Three strictly correlated electrons in a dot of 16 squares

In the continuous plane, the density ρ is constant on unit squares, listed with their lowest corners: A (1,0) 0.15, B (2,0) 0.2, C (3,0) 0.3, D (1,1) 0.15, E (2,1) 0.2, F (3,1) 0.25, G (4,1) 0.3, H (0,2) 0.1, J (1,2) 0.1, K (2,2) 0.15, L (3,2) 0.2, M (4,2) 0.3, P (1,3) 0.1, Q (2,3) 0.15, R (3,3) 0.2, Y (3,4) 0.15. Pairs at distance d repel with w = 1/d. V is the least mean repulsion of any plan, a joint distribution of the 3 positions with density ρ.

Bounds on V are rounded outwards (lower ones down, upper ones up). Gaps come from the printed numbers.

With ∫rρ = (9.1, 6.05) and ∫r²ρ = 47.70, the mean d² of a pair is at most (47.70 − 119.41/3) ≈ 7.90, which would need a fixed centre of mass. As w is falling and convex in d², V ≥ 1.067.

A plan on cell centres becomes a continuous one, with the same distances, when all particles slide together across their cells. This one gives V ≤ 1.227:
probability | cells | d² | repulsion, rounded
0.15 | AFR | 5, 13, 4 | 0.447 + 0.277 + 0.500 = 1.224
0.05 | BGQ | 5, 9, 8 | 0.447 + 0.333 + 0.354 = 1.134
0.1 | BKM | 4, 8, 4 | 0.500 + 0.354 + 0.500 = 1.354
0.05 | BMP | 8, 10, 10 | 0.354 + 0.316 + 0.316 = 0.986
0.1 | CHL | 13, 4, 9 | 0.277 + 0.500 + 0.333 = 1.110
0.1 | CJM | 8, 5, 9 | 0.354 + 0.447 + 0.333 = 1.134
0.05 | CKM | 5, 5, 4 | 0.447 + 0.447 + 0.500 = 1.394
0.05 | CLP | 4, 13, 5 | 0.500 + 0.277 + 0.447 = 1.224
0.05 | DFR | 4, 8, 4 | 0.500 + 0.354 + 0.500 = 1.354
0.05 | DFY | 4, 13, 9 | 0.500 + 0.277 + 0.333 = 1.110
0.05 | DGL | 9, 5, 2 | 0.333 + 0.447 + 0.707 = 1.487
0.1 | EGQ | 4, 4, 8 | 0.500 + 0.500 + 0.354 = 1.354
0.1 | EGY | 4, 10, 10 | 0.500 + 0.316 + 0.316 = 1.132

For a lower bound, take any plan and round each coordinate up or down at random, independently and without bias, to a mesh of spacing h. That adds a variance of h²/6 on average, so if w″ ≤ κ the repulsion rises by at most κh²/6 for each pair and axis, or κh² in all. Lowering 1/d to (3c² − d²)/(2c³) for d < c makes κ = 2/c³. Whatever the plan, each cell's weight goes equally to its corners, giving node occupations m. So for any potential u on the nodes, the rounded plan costs at least the mesh bound, Σmu + min(repulsion − Σu), minimized over all their configurations. For h = 1 and c = 2.6, with an optimal u rounded:
y = 0, x = 1, 2, 3, 4: m = 0.0375, 0.0875, 0.125, 0.075; u = 0.068, 0.183, 0.242, 0.197
y = 1, x = 1, 2, 3, 4, 5: m = 0.075, 0.175, 0.2375, 0.2125, 0.075; u = 0.183, 0.352, 0.433, 0.366, 0.197
y = 2, x = 0, 1, 2, 3, 4, 5: m = 0.025, 0.0875, 0.15, 0.2, 0.2625, 0.15; u = 0.025, 0.223, 0.418, 0.529, 0.434, 0.254
y = 3, x = 0, 1, 2, 3, 4, 5: m = 0.025, 0.075, 0.125, 0.175, 0.175, 0.075; u = 0, 0.179, 0.346, 0.429, 0.362, 0.195
y = 4, x = 1, 2, 3, 4: m = 0.025, 0.0625, 0.125, 0.0875; u = 0.064, 0.177, 0.234, 0.194
y = 5, x = 3, 4: m = 0.0375, 0.0375; u = 0.026, 0.001
Rounded down, Σmu is 0.9445 and the minimum is 0.1433, with particles at (3, 1), (3, 2) and (4, 4).

Finer meshes, with upper bounds from sliding plans across cells of side h (the best of which stands for V in gap/V), give
h | nodes | c | mesh bound | κh², rounded up | V ≥ | V ≤ | gap/V | time
1 | 27 | 2.6 | 1.087 | 0.114 | 0.973 | 1.227 | 22% | 0.03 s
1/2 | 85 | 2.3 | 1.136 | 0.042 | 1.094 | 1.185 | 7.7% | 0.1 s
1/3 | 175 | 2.2 | 1.148 | 0.021 | 1.127 | 1.178 | 4.3% | 0.6 s
1/4 | 297 | 2.2 | 1.150 | 0.012 | 1.138 | 1.175 | 3.1% | 2 s

Averages over the finest plan (uncertified):
one electron in | the others' centre | nearest neighbour
A, around (1.5, 0.5) | (3.7, 2.4) | 2.5
B, around (2.5, 0.5) | (3.3, 2.6) | 2.3
C, around (3.5, 0.5) | (2.8, 2.6) | 2.2
D, around (1.5, 1.5) | (3.7, 2.3) | 2.4
E, around (2.5, 1.5) | (3.6, 2.7) | 2.1
F, around (3.5, 1.5) | (2.5, 2.4) | 2.2
G, around (4.5, 1.5) | (2.6, 2.2) | 2.2
H, around (0.5, 2.5) | (3.7, 1.9) | 2.9
J, around (1.5, 2.5) | (3.7, 1.6) | 2.5
K, around (2.5, 2.5) | (3.7, 1.4) | 2.2
L, around (3.5, 2.5) | (2.5, 1.5) | 2.1
M, around (4.5, 2.5) | (2.4, 1.8) | 2.2
P, around (1.5, 3.5) | (3.5, 1.5) | 2.7
Q, around (2.5, 3.5) | (3.4, 1.3) | 2.4
R, around (3.5, 3.5) | (2.7, 1.3) | 2.3
Y, around (3.5, 4.5) | (3.1, 1.4) | 2.8